45 particles with the Coulomb repulsion 1/r in a periodic 2D cell

45 identical classical particles lie in a periodic cell of area 45, which is a square. They and their images interact by v(r) = 1/r, in a uniform neutralizing background. Enclose e₀, the least value of the energy per particle e.

Bounds, including those on the frustration, are rounded outwards (lower ones down, upper ones up) after allowing for numerical error, which can move even a round value. Gaps come from the printed bounds.

The edges are 6.708, 6.708, and the wave exp(2πik·x) with indices (n₁ n₂) has k² = q/45, where q = n₁² + n₂². Take Ewald's split v = s + w with s = erfc(√π r)/r, and let a hat denote the Fourier transform. Then e = b + ½ Σ s(r) + ½ Σ m ŵ(k). The first sum is over a particle's partners and images, averaged over particles, and the second over k ≠ 0, with m = |Σ exp(2πik·x)|²/2025. The constant is b = [−ŝ(0) − w(0)]/2 = −2. Both sums are nonnegative, so e₀ ≥ −2.0001.

A Bravais lattice fits if its reciprocal basis has integer indices with determinant ±45. The best found are:
basis | q | first three r (partners) | ½ Σ s | ½ Σ m ŵ | e, at most
(5 5) (2 −7) | 50, 53 | 1.054 (2), 1.085 (4), 1.844 (4) | 0.019838 | 0.019838 | −1.960324
(6 −3) (1 7) | 45, 50 | 1 (2), 1.054 (2), 1.202 (2) | 0.02218 | 0.02218 | −1.95564
(3 6) (6 −3) | 45, 45 | 1 (4), 1.414 (4), 2 (4) | 0.02493 | 0.02493 | −1.9501
(4 −5) (5 5) | 41, 50 | 0.955 (2), 1.054 (2), 1.342 (2) | 0.02603 | 0.02603 | −1.9479
None of 304 numerical descents beats the first.

Following Delsarte and Yudin, move a function g(x) = Σ g_k cos(2πk·x)/45 from the first sum to the second. Both stay nonnegative if g lies below s summed over images and g_k ≥ −ŵ(k), and the bound rises by [g₀ − g(0)]/2. Linear programs find g, and Taylor bounds on boxes prove the inequality. Gaps are relative to the 0.0397 between b and the upper bound. Unused waves have g_k = 0, so their ½ Σ m ŵ is dropped, which is listed for the best trial on the same scale. The relaxed (dual) optimum can give an unused wave an impossible m ≤ −0.002, and the first with k² < 5.5 is named.
q up to | waves | lower bound | gap | dropped | violated | seconds
13 | 44 | −1.9966 | 91% | 50% | m(4 0) = −0.21 | 0.1
29 | 96 | −1.9837 | 59% | 50% | m(4 4) = −0.39 | 0.2
50 | 160 | −1.9807 | 51% | 30% | m(6 5) = −0.011 | 0.5
100 | 316 | −1.960669 | 0.87% | under 0.1% | m(10 1) = −0.13 | 0.8 (second of two passes)
149 | 480 | −1.960374 | 0.13% | under 0.1% | m(11 6) = −0.021 | 3.2
226 | 716 | −1.960373 | 0.12% | under 0.1% | m(15 2) = −0.026 | 6.2
So −1.960373 ≤ e₀ ≤ −1.960324.

Some waves of the best certificate, with m averaged over those related by symmetry (uncertified; 0 means zero within the solvers' tolerance):
indices | number | q | k | ŵ | ŵ + g_k | m, relaxed | m, trial
(1 0) | 4 | 1 | 0.149 | 4.75 | 4.81 | 0 | 0
(1 1) | 4 | 2 | 0.211 | 2.83 | 2.88 | 0 | 0
(2 0) | 4 | 4 | 0.298 | 1.53 | 1.56 | 0 | 0
(4 4) | 4 | 32 | 0.843 | 0.0410 | 0.0231 | 0 | 0
(5 3) | 8 | 34 | 0.869 | 0.0338 | 0.0170 | 0 | 0
(6 0) | 4 | 36 | 0.894 | 0.0279 | 0.0120 | 0 | 0
(6 1) | 8 | 37 | 0.907 | 0.0254 | 0.0101 | 0 | 0
(6 2) | 8 | 40 | 0.943 | 0.0192 | 0.00570 | 0 | 0
(5 4) | 8 | 41 | 0.955 | 0.0175 | 0.00459 | 0 | 0
(6 3) | 8 | 45 | 1.000 | 0.0122 | 0.0017 | 0 | 0
(7 0) | 4 | 49 | 1.043 | 0.00853 | 0 | 0.024 | 0
(5 5) | 4 | 50 | 1.054 | 0.00781 | 0 | 0.37 | 0.50
(7 1) | 8 | 50 | 1.054 | 0.00781 | 0 | 0.042 | 0
(6 4) | 8 | 52 | 1.075 | 0.00656 | 0 | 0.075 | 0
(7 2) | 8 | 53 | 1.085 | 0.00601 | 0 | 0.43 | 0.50
(7 3) | 8 | 58 | 1.135 | 0.00390 | 2.1×10⁻⁵ | 0 | 0
(6 5) | 8 | 61 | 1.164 | 0.00302 | 0 | 0.012 | 0
(8 0) | 4 | 64 | 1.193 | 0.00234 | 0.00032 | 0 | 0
(7 4) | 8 | 65 | 1.202 | 0.00216 | 0.00049 | 0 | 0
(8 1) | 8 | 65 | 1.202 | 0.00216 | 0.00048 | 0 | 0

The infinite triangular crystal has e = −1.960516. This cell provably frustrates it, by between 0.00014 and 0.00020 per particle.